Testing seven moments of four fermion modes

The c are fermion operators, and n = c†c. Does any state have these means?
  (a) ⟨n₂⟩ = 0.5, ⟨n₃⟩ = 0.7, ⟨n₄⟩ = 0.7, ⟨n₁n₂⟩ = 0.2, ⟨n₂n₄⟩ = 0.2, ⟨n₃c†₁c₂⟩ = 0.4, ⟨n₃c†₂c₄⟩ = 0.4
  (b) ⟨n₂⟩ = 0.4, ⟨n₃⟩ = 0.45, ⟨n₄⟩ = 0.15, ⟨n₁n₂⟩ = 0.05, ⟨n₂n₄⟩ = 0.05, ⟨n₃c†₁c₂⟩ = 0.3, ⟨n₃c†₂c₄⟩ = −0.2
  (c) ⟨n₂⟩ = 0.2, ⟨n₃⟩ = 0.7, ⟨n₄⟩ = 0.65, ⟨n₁n₂⟩ = 0.05, ⟨n₂n₄⟩ = 0.1, ⟨n₃c†₁c₂⟩ = 0.25, ⟨n₃c†₂c₄⟩ = −0.5
  (d) ⟨n₂⟩ = 0.7, ⟨n₃⟩ = 0.3, ⟨n₄⟩ = 0.7, ⟨n₁n₂⟩ = 0.05, ⟨n₂n₄⟩ = 0.45, ⟨n₃c†₁c₂⟩ = −0.1, ⟨n₃c†₂c₄⟩ = 0.1

(a) For A = x₁·c†₁c₂ + x₂·c†₂c₄ + x₃·n₃ with real x, every state has ⟨A†A⟩ = xᵀMx ≥ 0 (the G condition). Here Mᵢⱼ is the real part of ⟨Oᵢ†Oⱼ⟩, for the operators O in A. The given means are real, so the adjoint of each operator has the same mean:
  M₁₁ = ⟨n₂⟩ − ⟨n₁n₂⟩; M₁₂ = 0; M₁₃ = ⟨n₃c†₁c₂⟩
  M₂₂ = ⟨n₄⟩ − ⟨n₂n₄⟩; M₂₃ = ⟨n₃c†₂c₄⟩
  M₃₃ = ⟨n₃⟩
With the given numbers, M = [[0.3, 0, 0.4], [0, 0.5, 0.4], [0.4, 0.4, 0.7]]. No principal 2 × 2 minor is negative. Completing squares,
  10xᵀMx = (1/3)(3x₁ + 4x₃)² + (1/5)(5x₂ + 4x₃)² − (23/15)x₃².

The squared forms are independent, so a negative coefficient makes xᵀMx negative for some x, and no state has these means. For example, A = −n₃ + c†₁c₂ + c†₂c₄ demands ⟨n₂⟩ + ⟨n₃⟩ + ⟨n₄⟩ − ⟨n₁n₂⟩ − ⟨n₂n₄⟩ − 2⟨n₃c†₁c₂⟩ − 2⟨n₃c†₂c₄⟩ ≥ 0, but 0.5 + 0.7 + 0.7 − 0.2 − 0.2 − 2·0.4 − 2·0.4 = −0.1.

(b) With the given numbers, M = [[0.35, 0, 0.3], [0, 0.1, −0.2], [0.3, −0.2, 0.45]]. Completing squares,
  20xᵀMx = 2(x₂ − 2x₃)² + (6x₁ + x₃)² − 29x₁².

No state has these means: A = −n₃ + c†₁c₂ − c†₂c₄ demands ⟨n₂⟩ + ⟨n₃⟩ + ⟨n₄⟩ − ⟨n₁n₂⟩ − ⟨n₂n₄⟩ − 2⟨n₃c†₁c₂⟩ + 2⟨n₃c†₂c₄⟩ ≥ 0, but 0.4 + 0.45 + 0.15 − 0.05 − 0.05 − 2·0.3 + 2·(−0.2) = −0.1.

(c) With the given numbers, M = [[0.15, 0, 0.25], [0, 0.55, −0.5], [0.25, −0.5, 0.7]]. Completing squares,
  20xᵀMx = (1/3)(3x₁ + 5x₃)² + (1/11)(11x₂ − 10x₃)² − (113/33)x₃².

No state has these means: A = −n₃ + c†₁c₂ − c†₂c₄ demands ⟨n₂⟩ + ⟨n₃⟩ + ⟨n₄⟩ − ⟨n₁n₂⟩ − ⟨n₂n₄⟩ − 2⟨n₃c†₁c₂⟩ + 2⟨n₃c†₂c₄⟩ ≥ 0, but 0.2 + 0.7 + 0.65 − 0.05 − 0.1 − 2·0.25 + 2·(−0.5) = −0.1.

(d) With the given numbers, M = [[0.65, 0, −0.1], [0, 0.25, 0.1], [−0.1, 0.1, 0.3]]. Completing squares,
  20xᵀMx = (1/5)(5x₂ + 2x₃)² + (1/13)(13x₁ − 2x₃)² + (318/65)x₃².

No square has a negative coefficient, which proves nothing by itself. But the means are those of −|1100⟩ − |1010⟩ + 2|1001⟩ + 2|0110⟩ + 3|0101⟩ − |0011⟩ (created in the order of the modes), of squared norm 20.